Ground-state bootstrap of three planar rotors with gear-like coupling

The angles φⱼ have period 2π, and nⱼ = −i ∂/∂φⱼ has no cut-off. H = n₁² + n₂² + n₃² + V, with
  V = −6 cos(φ₁ + φ₂) − 6 cos(φ₁ + φ₃) − 6 cos(φ₂ + φ₃).
Bound the ground energy E₀ on both sides.

Bounds are rounded outwards (lower ones down, upper ones up). Gaps and growth factors come from the printed numbers.

The ground state is invariant under (φ₁, φ₂, φ₃) → (−φ₁, −φ₂, −φ₃), (φ₁, φ₂, φ₃) → (φ₁ + π, φ₂ + π, φ₃ + π), (φ₂, φ₃) → (φ₃, φ₂) and (φ₁, φ₂) → (φ₂, φ₁). For an angle θ, write i[H, θ] = 2κm with [θ, m] = i, and V′ = i[m, V]. The stationarity of m sin tθ is the recursion 2κt⟨m cos tθ m⟩ = ⟨V′ sin tθ⟩ − ½κt³⟨cos tθ⟩. For instance, at t = 1:
  θ = φ₁ + φ₂: κ = 2, m = 0.5n₁ + 0.5n₂, V′ = 6 sin(φ₁ + φ₂) + 3 sin(φ₁ + φ₃) + 3 sin(φ₂ + φ₃)
    ⟨m cos θ m⟩ = 0.75 − 0.25⟨cos(φ₁ + φ₂)⟩ + 0.375⟨cos(φ₁ − φ₃)⟩ + 0.375⟨cos(φ₂ − φ₃)⟩ − 0.75⟨cos(2φ₁ + 2φ₂)⟩ − 0.375⟨cos(2φ₁ + φ₂ + φ₃)⟩ − 0.375⟨cos(φ₁ + 2φ₂ + φ₃)⟩

For a real periodic F, H is the local energy ε = (H exp F)/exp F plus a positive form in the operators ∂ⱼ − ∂ⱼF. Take
  F = 0.8 cos(φ₁ + φ₂) + 0.8 cos(φ₁ + φ₃) + 0.8 cos(φ₂ + φ₃)
  ∂₁F = −0.8 sin(φ₁ + φ₂) − 0.8 sin(φ₁ + φ₃)
  ∂₂F = −0.8 sin(φ₁ + φ₂) − 0.8 sin(φ₂ + φ₃)
  ∂₃F = −0.8 sin(φ₁ + φ₃) − 0.8 sin(φ₂ + φ₃)
  ε = −1.92 − 4.4 cos(φ₁ + φ₂) − 4.4 cos(φ₁ + φ₃) − 0.64 cos(φ₁ − φ₃) − 0.64 cos(φ₁ − φ₂) − 4.4 cos(φ₂ + φ₃) − 0.64 cos(φ₂ − φ₃) + 0.64 cos(2φ₁ + 2φ₂) + 0.64 cos(2φ₁ + φ₂ + φ₃) + 0.64 cos(2φ₁ + 2φ₃) + 0.64 cos(φ₁ + 2φ₂ + φ₃) + 0.64 cos(φ₁ + φ₂ + 2φ₃) + 0.64 cos(2φ₂ + 2φ₃)
A sum of squares proves ε ≥ −13.4, so E₀ ≥ −13.4. With more harmonics,
  F = 1.33 cos(φ₁ + φ₂) + 0.83 cos(φ₁ + φ₃) + 0.45 cos(φ₁ − φ₂) + 0.83 cos(φ₂ + φ₃) − 0.14 cos(2φ₁ + φ₂ + φ₃) − 0.14 cos(φ₁ + 2φ₂ + φ₃) + 0.12 cos(φ₁ + φ₂ + 2φ₃)
  ε = −3.51 + 0.2324 cos 2φ₁ − 2.6428 cos(φ₁ + φ₂) − 4.4537 cos(φ₁ + φ₃) − 1.0199 cos(φ₁ − φ₃) + 0.1131 cos(φ₁ − φ₂) + 0.2324 cos 2φ₂ − 4.4537 cos(φ₂ + φ₃) − 1.0199 cos(φ₂ − φ₃) − 0.3192 cos 2φ₃ − 0.063 cos(3φ₁ + φ₃) + 1.7689 cos(2φ₁ + 2φ₂) + 0.3269 cos(2φ₁ + φ₂ + φ₃) + 0.6889 cos(2φ₁ + 2φ₃) + 0.3735 cos(2φ₁ − φ₂ + φ₃) + 0.2025 cos(2φ₁ − 2φ₂) + 0.3269 cos(φ₁ + 2φ₂ + φ₃) + 1.4089 cos(φ₁ + φ₂ + 2φ₃) + 0.3735 cos(φ₁ − 2φ₂ − φ₃) − 0.063 cos(3φ₂ + φ₃) + 0.6889 cos(2φ₂ + 2φ₃) − 0.5586 cos(3φ₁ + 2φ₂ + φ₃) − 0.3486 cos(3φ₁ + φ₂ + 2φ₃) − 0.5586 cos(2φ₁ + 3φ₂ + φ₃) − 0.1456 cos(2φ₁ + 2φ₂ + 2φ₃) + 0.2988 cos(2φ₁ + φ₂ + 3φ₃) − 0.3486 cos(φ₁ + 3φ₂ + 2φ₃) + 0.2988 cos(φ₁ + 2φ₂ + 3φ₃) + 0.0588 cos(4φ₁ + 2φ₂ + 2φ₃) + 0.098 cos(3φ₁ + 3φ₂ + 2φ₃) − 0.084 cos(3φ₁ + 2φ₂ + 3φ₃) + 0.0588 cos(2φ₁ + 4φ₂ + 2φ₃) − 0.084 cos(2φ₁ + 3φ₂ + 3φ₃) + 0.0432 cos(2φ₁ + 2φ₂ + 4φ₃)
Now ε ≥ −12.3, so E₀ ≥ −12.3.

At level L, an operator O combines products of up to L of V's exponentials, and of up to L − 1 with one nⱼ. Every state has ⟨O†O⟩ ≥ 0, and the ground state is stationary and has ⟨O†[H, O]⟩ ≥ 0 too. The least and greatest ⟨H⟩ that they allow bound E₀, by exactly checked semidefinite duals. The gap is from the lower bound to the best trial energy, relative to the zero-point energy, E₀ − min V ≈ 6.58.

L | operators | lower, from ⟨O†O⟩ alone | lower | upper | gap | seconds
1 | 10 | −12.04 | −11.94 | none | 0.078 | 0.1
2 | 46 | −11.461 | −11.436 | −9.61 | 0.0018 | 0.5
3 | 138 | −11.4306 | −11.42486 | −11.31 | 1.2×10⁻⁴ | 9

Trial states give E₀ ≤ −11.04 (a product state) and E₀ ≤ −11.42409 (all |nⱼ| ≤ 9). With constraints left out at level 2:

restriction | lower | distance from the best trial energy grows by
no exponential multiplies an nⱼ | −11.54 | ×9.7
only multiples of one term's angle | −11.440 | ×1.3
⟨O†[H, O]⟩ ≥ 0 only at level 1, stationarity kept | −11.461 | ×3.1
no product of two exponentials | −11.486 | ×5.2

The constraints bound other means too. The last two columns are uncertified.

mean of | certified at level 2, with ⟨H⟩ ≤ the trial energy | an optimum of ⟨O†O⟩ ≥ 0 at level 1 | product state
cos(φ₁ + φ₂) | [0.8050, 0.8085] | 0.81 | 0.80
n₁² | [1.022, 1.043] | 0.84 | 1.09
n₁n₂ | [0.2552, 0.2630] | 0.21 | 0 within 10⁻⁴

The harmonic approximation min V + ½Σω, with min V ≈ −18 and ω ≈ 3.46, 3.46, 6.93, gives −11.075, which is provably too high.